Relaxation rate of a birth–death process with stimulated and spontaneous emission

A count n = 0, 1, 2, … rises by one at rate b(n) = 0.2n(n − 1) + 4(n + 1) (pairwise autocatalysis + stimulated and spontaneous emission) and falls by one at rate d(n) = 2n + n(n − 1) + 0.1n(n − 1)(n − 2) (decay + pairwise competition + three-body loss). Bound the generator's gap Δ, with no cut-off on n.

Bounds are rounded outwards (lower ones down, upper ones up), and the constant B in Hardy's inequality is rounded up. Percentages come from the printed bounds.

For any observable f, the differences f(n+1) − f(n) decay under a tridiagonal matrix whose row n is −d(n), a(n) = b(n) + d(n+1), −b(n+1). Constants drop out, so its lowest level is Δ. A positive trial vector with successive ratios v(n) gives Chen's Barta-type bound Δ ≥ inf κ(n), κ = a(n) − d(n)/v(n−1) − b(n+1)v(n).
With v = 1, κ = 0.3n² + 1.3n − 2, and runs −2, −0.4, 1.8, 4.6, 8, 12, …. Its least value is at n = 0, and gives no bound.

From π(n+1)/π(n) = b(n)/d(n+1), the equilibrium π runs 0.079, 0.158, 0.211, 0.207, 0.159, 0.099, 0.051, 0.023, 0.0087, 0.0029, …, with median 3. Hardy's inequality gives Δ ≥ 1/(4B), where B is the largest product of a tail's probability and the resistance Σ1/(πb) between it and the median. From the unrounded π, the largest on each side are 0.0790 × 4.34 for n ≤ 0 and 0.186 × 0.561 for n ≥ 5. So Δ ≥ 1/(4 × 0.343) ≥ 0.728.

To force κ ≥ x, take p(n) = b(n+1)v(n) from the pivots p(n) = a(n) − x − b(n)d(n)/p(n−1):
n | b | d | a | p at x = 2.93, rounded down | at 2.94, up
0 | 4 | 0 | 6 | 3.07 | 3.06
1 | 8 | 2 | 14 | 5.858 | 5.832
2 | 12.4 | 6 | 25 | 9.369 | 9.303
3 | 17.2 | 12.6 | 39.6 | 13.53 | 13.37
4 | 22.4 | 22.4 | 58.4 | 18.38 | 17.94
5 | 28 | 36 | 82 | 24.22 | 22.88
6 | 34 | 54 | 111 | 32.26 | 27.82
7 | 40.4 | 77 | 146 | 46.64 | 31.25
8 | 47.2 | 105.6 | 187.6 | 77.8 | 25.17
9 | 54.4 | 140.4 | 236.4 | – | −69.98
As p(8) ≥ b(9), continue with v = 1. Then κ(9 + j) − 2.93 ≥ 0.3j² + 6.7j + 31.07 ≥ 0, so Δ ≥ 2.93. The pivot −69.98 shows that a finite block has a level at or below 2.94, so Δ ≤ 2.94.

The same two tests, with x optimized:
pivots kept | tail v | Δ ≥ | Δ ≤ | width over the best upper bound | seconds
2 | 1 | none | 4.35 | – | 0.05
4 | 1 | 1.86 | 3.32 | 50% | 0.04
6 | 1 | 2.83 | 3.018 | 6.4% | 0.05
7 | 1 | 2.909 | 2.970 | 2.1% | 0.04
9 | 1 | 2.9358 | 2.9410 | 0.18% | 0.04
11 | 1 | 2.93756 | 2.93787 | 0.011% | 0.04
13 | 1 | 2.93764 | 2.93766 | <0.001% | 0.04

So 2.93764 ≤ Δ ≤ 2.93766, a width of under 0.001% of the upper bound. Hardy reaches 25% of that bound. The test function n has ⟨b⟩/Var n ≈ 17.4/3.31, about 1.79 times that bound (uncertified).